Barta bounds for the 3dδ level of NaF¹⁹⁺ at R = 0.8

An electron in ℝ³ has H = −½Δ − 11/r_A − 9/r_B in atomic units, with A and B fixed 0.8 apart. With ξ = (r_A+r_B)/0.8 and η = (r_B−r_A)/0.8, 3dδ is ρ²e^(2iφ)f(ξ)g(η), in cylindrical ρ and φ, where f has no node and g has no node. We enclose its energy E without any integral.

Bounds are rounded outwards (lower ones down, upper ones up). Gaps come from the printed bounds.

The atomic ψ = ρ²e^(2iφ)exp(−(11/3)r_A) has Hψ/ψ = −121/18 − 9/r_B, which has no floor. With both cusps, ρ²e^(2iφ)exp(−(11/3)r_A − 3r_B) has Hψ/ψ = −101/9 − 11cos θ, where AB subtends θ at the electron, so −200/9 ≤ E ≤ −2/9.

For E = −(25/8)p², 2r_Ar_B(H−E) acts on fg as the sum of
X = −(ξ²−1)∂² − 6ξ∂ + p²(ξ²−1) − 16ξ and Y = −(1−η²)∂² + 6η∂ + p²(1−η²) − 1.6η.
X's lowest eigenvalue α and Y's lowest β grow with p and cancel at 3dδ, so α + β ≥ 0 at some p proves E ≥ −(25/8)p². By Barta's inequality they lie within the ranges of Xf/f and Yg/g for positive trial functions.

From below, take p = 2.28, t = (ξ−1)/(ξ+1) in [0,1), and f = (ξ+1)^(0.51) e^(−2.28ξ)h(t). Then Xf/f has the term (4.56×3.51 − 16)ξ ≥ 0.0056, and the rest is −3.8556 − 1.2801t − [t(1−t)²h″ + (3 − 10.1t − 2.02t²)h′]/h. Put h = exp(∫v dt) with v = 0.11. That makes the rest
−4.1856 − 0.1812t + 0.2464t² − 0.0121t³,
whose turning and end values are −4.1856 at t = 0, −4.2195 at 0.38 and −4.1325 at 1. Adding the ξ term's 0.0056, α ≥ −4.214.
Put g = exp(∫v dη) with v = 0.33 + 0.79η. Then Yg/g = 5.1984 − 1.6η − 5.1984η² − (1−η²)(0.8989 + 0.5214η + 0.6241η²) + 6η(0.33 + 0.79η)
= 4.2995 − 0.1414η − 0.1836η² + 0.5214η³ + 0.6241η⁴,
whose turning and end values are 4.3600 at η = −1, 4.2792 at −0.72, 4.3177 at −0.24, 4.2590 at 0.33 and 5.1200 at 1. So β ≥ 4.258, α + β ≥ 0.044, and E ≥ −(25/8)(2.28)² ≥ −16.245. Here and below, coefficients are shown rounded, but each step and value uses the exact ones.

From above, take p = 2.26, and f = (ξ+1)^(0.53) e^(−2.26ξ)h(t). Then Xf/f has the term (4.52×3.53 − 16)ξ ≤ −0.0444, and the rest is −3.9856 − 1.3409t − [t(1−t)²h″ + (3 − 9.98t − 2.06t²)h′]/h. Put h = exp(∫v dt) with v = 0.11. That makes the rest
−4.3156 − 0.2552t + 0.2508t² − 0.0121t³,
whose turning and end values are −4.3156 at t = 0, −4.3822 at 0.53 and −4.3321 at 1. Adding the ξ term's −0.0444, α ≤ −4.360.
Put g = exp(∫v dη) with v = 0.32 + 0.67η. Then Yg/g = 5.1076 − 1.6η − 5.1076η² − (1−η²)(0.7724 + 0.4288η + 0.4489η²) + 6η(0.32 + 0.67η)
= 4.3352 − 0.1088η − 0.7641η² + 0.4288η³ + 0.4489η⁴,
whose turning and end values are 3.7000 at η = −1, 4.3389 at −0.07, 4.1387 at 0.68 and 4.3400 at 1. So β ≤ 4.340, α + β ≤ −0.02, and E ≤ −(25/8)(2.26)² ≤ −15.96.

At p = 2.28, α's floor −4.214 becomes −5.14 without the coefficient 0.11. At p = 2.28, β's floor 4.258 becomes 3.13 without the coefficient 0.33 and −0.38 without the coefficient 0.79. Without (ξ+1)^(0.51), Xf/f would fall like −2.32ξ and give no bound.

Tuning p and the polynomials in the two exponents, of the listed degrees in t and η, gives these bounds on E. It starts from a fit to the finite-difference results below. The slack is how far the floors lie under α and β at the true p.
degrees | lower | upper | gap/(−E) | slack under α, β | time
0, 0 | −25.3 | −14.8 | 65% | 0.9, 6 | 2 ms
0, 1 | −22.3 | −15.1 | 45% | 0.9, 4 | 20 ms
1, 2 | −16.20 | −16.01 | 1.2% | 0.003, 0.05 | 60 ms
1, 3 | −16.165 | −16.066 | 0.61% | 0.003, 0.02 | 60 ms
2, 4 | −16.1516 | −16.1444 | 0.045% | 0.0003, 0.004 | 50 ms
3, 6 | −16.14751 | −16.14715 | 0.0022% | 1×10⁻⁶, 0.0002 | 70 ms
4, 8 | −16.147351 | −16.147334 | 0.00011% | <10⁻⁶, 9×10⁻⁶ | 90 ms

Finite differences, uncertified, give E ≈ −16.1473 and α = −β ≈ −4.288. At degree 2, the best Yg/g touches its floor at −0.75 (weight 0.18) and 0.33 (weight 0.82), the weights being the Lagrange multipliers of the search for the highest floor. As a distribution these have ⟨η⟩ = 0.14 and ⟨η²⟩ = 0.19, against the true 0.10 and 0.17.